Slowest relaxation of a stirred mixture of 4 species

N particles react by
2A ⇌ 2B, k = 2 forward, 2 back
A + B ⇌ 2D, k = 9 forward, 1 back
A + D ⇌ B + D, k = 1 forward, 1 back
2B ⇌ 2D, k = 9 forward, 1 back
B + D ⇌ 2C, k = 4 forward, 3 back
C + D ⇌ 2D, k = 3 forward, 2 back
at rates k·nn′/N, or k·n(n − 1)/N for like reactants. Bound the master equation's least nonzero decay rate Δ, over all compositions, as N → ∞.

All bounds are rounded outwards (lower ones down, upper ones up). The percentage width comes from the printed bounds.

Write dp/dt = −Hp/N. Detailed balance holds at A:B:C:D = 1:1:2:3, so H is similar to a sum of positive terms hᵢⱼ, one for each pair of particles. Two particles: H = [[4,0,−4,0,0], [0,9,0,0,−2], [−4,0,22,0,−2], [0,0,0,3,−4], [0,−9,−18,−3,8]] on AA,AB,BB,CD,DD; H = [[1,−1,0], [−1,5,−6], [0,−4,6]] on AD,BD,CC; and H = 0 on any other pair. So a pair term has norm at most 25.092.

Upper bounds. The fractions obey a′ = −4a² − 9ab − ad + 4b² + bd + d², b′ = 4a² − 9ab + ad − 22b² − 5bd + 3c² + 3d², c′ = 8bd − 6c² − 3cd + 2d², d′ = 18ab + 18b² − 4bd + 3c² + 3cd − 6d². Near an equilibrium, linear observables are eigenfunctions up to an error of order 1/√N, so each nonzero eigenvalue x of the linearized dynamics is at least Δ. Its matrix is minus the Jacobian. For example, by composition A:B:C:D,
1:1:2:3 has [[20,−2,0,−6], [−2,68,−12,−14], [0,−24,33,−14], [−18,−42,−21,34]]/7, x(49x³ − 1085x² + 7096x − 12996) = 0, so Δ ≤ 3.081.

Lower bounds. H² sums products of pair terms that coincide (≥ 0), share one particle (T) or are disjoint (R ≥ 0). If T + tR ≥ κH for n particles and some fixed t, averaging over the n-subsets of N particles gives T + tR(n − 3)/(N − 3) ≥ κH(N − 2)/(n − 2). For large N the left side is at most H², so Δ ≥ κ/(n − 2).

Lower bounds on Δ as n grows. Knabe's version uses only the n-particle gap ε and the pair term's norm, and the other columns are κ/(n − 2):
n | largest matrix | gap ε of H ≥ | Knabe (ε − 25.092)/(n − 2) | t = 0 | t = 1 | t = 100 | seconds
3 | 20 | 0.8434 | none | fails (≈ −8.8) | fails (≈ −8.8) | fails (≈ −8.8) | 0.01
4 | 35 | 3.384 | none | fails (≈ −4.7) | fails (≈ −2.6) | 0.834 | 0.03
5 | 56 | 7.042 | none | fails (≈ −2.2) | fails (≈ −0.40) | 2.981 | 0.03
7 | 120 | 16.7 | none | fails (≈ −0.57) | 1.59 | 3.042 | 0.06
10 | 286 | 26.16 | 0.1335 | 0.425 | 2.17 | 3.060 | 0.3

So 3.060 ≤ Δ ≤ 3.081, a width of 0.68% of the upper bound. A worst state (uncertified) at n = 10, t = 100 has mean composition 21:13:27:39%, against 14:14:29:43% for the best equilibrium above.